Bose–Hubbard model on the ladder with unequal legs at filling 1

Each site of the infinite ladder with unequal legs (one leg of A sites and one of B sites) holds any number of bosons, n = b†b. An A site (1/2 of all) has 2 AA bonds and 1 rung bond, and a B site has 2 BB bonds and 1 rung bond.
H = −Σ_AA K_ij − Σ_BB K_ij − Σ_rung K_ij + Σ u_i, with K_ij = b_i†b_j + h.c. and u = 6n(n − 1), to which B sites add 5n.
Bound e, the lowest energy per site at mean density ⟨n⟩ = 1.

Bounds and percentage ranges are rounded outwards (lower ends down, upper ends up). Gaps and other percentages come from the printed numbers.

Anderson's bound writes H as a sum of overlapping cluster Hamiltonians h, each at least its lowest level. A chemical potential handles the density: replacing u by v = u − 6n shifts e by −6. Each h conserves N = Σ n, so small N can be diagonalized (levels at or near the minimum are rounded down, to certified floors). For the tail of large N, h is bounded by a sum of one-site floors, since ±K_ij ≤ n_i + n_j.
An AA bond has h = −K₁₂ + (1/3)(v₁ + v₂). On |1, 1⟩, |2, 0⟩ (symmetrized) it is [−4, −2; −2, 0]. For N = 0…3 the lowest levels are 0, −3, −4.8285, −4.292. For whole n the floor is 2n² − 5n ≥ n − 4 on each end, so h ≥ N − 8, which is at least −4 from N = 4 on.
A BB bond has h = −K₁₂ + (1/3)(v₁ + v₂). On |1, 1⟩, |2, 0⟩ (symmetrized) it is [−2/3, −2; −2, 10/3]. For N = 0…2 the lowest levels are 0, −1.333, −1.4951. For whole n the floor is 2n² − (10/3)n ≥ 3n − 14/3 on each end, so h ≥ 3N − 28/3, which is at least −0.3334 from N = 3 on.
A rung bond, from A to B, has h = −K₁₂ + (1/3)v₁ + (1/3)v₂. On |0, 2⟩, |1, 1⟩, |2, 0⟩ it is [10/3, −√2, 0; −√2, −7/3, −√2; 0, −√2, 0]. For N = 0…3 the lowest levels are 0, −2.468, −3.2521, −1.998. For whole n the floor is 2n² − 5n ≥ 3n − 8 on A and 2n² − (10/3)n ≥ 3n − 14/3 on B, so h ≥ 3N − 38/3, which is at least −0.6667 from N = 4 on.
So e ≥ 6 + 1/2 × (−4.8285) + 1/2 × (−1.4951) + 1/2 × (−3.2521) ≥ 1.212.

For the star of bonds around an A site, let h be 0.64u − 4.51n at the centre, plus the mean of 0.27u − 2.04n − K over its 2 AA neighbours, plus 0.14u − 1.15n − 0.55K for its rung neighbour. For N = 0…7 the lowest levels are 0, −4.716, −6.093, −7.191, −7.8456, −7.8456, −7.405, −6.501. For whole n the floor is 3.84n² − 9.9n ≥ 1.4n − 7.46 on the centre, 0.81n² − 2.33n ≥ 1.4n − 4.22 on each of 2 tips and 0.84n² − 1.84n ≥ 1.4n − 3.12 on one tip, so h ≥ 1.4N − 19.02, which is at least −7.82 from N = 8 on.
For the star of bonds around a B site, let h be 0.59u − 4.24n at the centre, plus the mean of 0.27u − 1.51n − K over its 2 BB neighbours, plus 0.09u − 0.35n − 0.45K for its rung neighbour. For N = 0…6 the lowest levels are 0, −1.738, −2.32, −2.621, −2.6294, −2.063, −0.991. For whole n the floor is 3.54n² − 6.28n ≥ 1.2n − 3.94 on the centre, 0.81n² − 1.39n ≥ 1.2n − 1.94 on each of 2 tips and 0.54n² − 1.34n ≥ 1.2n − 2.92 on one tip, so h ≥ 1.2N − 10.74, which is at least −2.34 from N = 7 on.
The stars add up to H with u replaced by u − 6.9n, so e ≥ 6.9 + 1/2 × (−7.8456) + 1/2 × (−2.6294) ≥ 1.662.

Trial states bound e from above. The best Gutzwiller product of one-site states that was found has probabilities P(0), P(1), … ≈ 0.044, 0.763, 0.188, 0.005, <0.001, … with |⟨b⟩| = 0.77 on A, and 0.206, 0.741, 0.052, 0.001, <0.001, … with |⟨b⟩| = 0.68 on B. From its unrounded amplitudes, on-site energy 3.6561 and hopping −1.5819 give e ≤ 2.075. Products of clusters of 2 sites, holding all the rung bonds, give 2.020. Matrix-product states of bond dimension 2, 4, 8 and 12 give 1.945, 1.873, 1.843 and 1.837.

In the table, a cluster's bonds first have equal weights within a class, each with its share of its ends. Then each u, n and bond gets its own weight. The chemical potential is optimized for every entry. Sectors up to the listed N are certified one by one, on symmetric states, which hold the lowest level by Perron–Frobenius. A double star is a bond and every bond that touches it. 'With all neighbours' adds every adjacent site, and all bonds among them. Gaps from the reweighted bounds to 1.837 are relative to T = 1.55, the size of the hopping energy in the matrix-product state.
clusters | sites | N ≤ | states in the largest sector | e ≥ (equal) | e ≥ (reweighted) | gap | seconds
bonds | 2, 2, 2 | 24 | 25 | 1.212 | 1.256 | 37% | 0.4
stars | 4, 4 | 8 | 95 | 1.609 | 1.663 | 11% | 0.4
4-rings | 4 | 8 | 85 | 1.560 | 1.560 | 18% | 0.05
double stars | 6, 6, 6 | 12 | 3108 | 1.674 | 1.736 | 6.5% | 3
two 4-rings on one bond | 6 | 12 | 3164 | 1.696 | 1.722 | 7.4% | 1
bonds with all neighbours | 6, 6, 6 | 12 | 3164 | 1.693 | 1.740 | 6.3% | 3
4-rings with all neighbours | 8 | 15 | 85272 | 1.740 | 1.773 | 4.1% | 33

Once averaged over the lattice's symmetries, a state has the same ⟨n⟩, ⟨u⟩ and ⟨K⟩ throughout each class, and reweighting exploits that. The optimum of the equally weighted 4-rings with all neighbours has these uncertified averages:
part | averages | its best share of the class's u or K
α: 2 A sites of degree 3 | ⟨n⟩ = 1.11, ⟨u⟩ = 1.87 | 0.87
β: 2 B sites of degree 3 | ⟨n⟩ = 0.89, ⟨u⟩ = 5.02 | 0.87
γ: 2 A sites of degree 2 | ⟨n⟩ = 1.10, ⟨u⟩ = 1.74 | 0.13
δ: 2 B sites of degree 2 | ⟨n⟩ = 0.90, ⟨u⟩ = 5.03 | 0.13
1 AA bond α–α | ⟨K⟩ = 1.17 | 0.49
2 rung bonds α–β | ⟨K⟩ = 1.08 | 0.95
2 AA bonds α–γ | ⟨K⟩ = 1.26 | 0.51
1 BB bond β–β | ⟨K⟩ = 0.94 | 0.50
2 BB bonds β–δ | ⟨K⟩ = 1.03 | 0.50
2 rung bonds γ–δ | ⟨K⟩ = 1.19 | 0.05
After reweighting, ⟨u⟩ = 1.92 on A sites, ⟨u⟩ = 4.97 on B sites, ⟨K⟩ = 1.23 on AA bonds, ⟨K⟩ = 1.13 on rung bonds and ⟨K⟩ = 0.98 on BB bonds. Leaving the weights of n, of u or of the bonds unoptimized gives 1.749, 1.744 or 1.741. With all weights free, also making equivalent sites agree on every P(n) up to n = 4 adds nothing visible. At the reweighted optimum (1.773) the 8-site cluster has N = 8. Thus 1.773 ≤ e ≤ 1.837, and the Gutzwiller bound is too high by 15% to 20% of T.

With the hopping scaled by s, using reweighted bonds with all neighbours:
s | e ≥ | Gutzwiller e ≤ | its largest |⟨b⟩|
1/4 | 2.462 | 2.500 | 0
1/2 | 2.340 | 2.500 | 0
3/4 | 2.105 | 2.401 | 0.59
5/4 | 1.268 | 1.633 | 0.86
3/2 | 0.729 | 1.124 | 0.91
2 | −0.463 | −0.015 | 0.97
As e is concave in s, the true hopping energy at s = 1 is at least (0.729 − 1.837)/0.5 = −2.216 and at most (1.837 − 2.105)/0.25 = −1.072.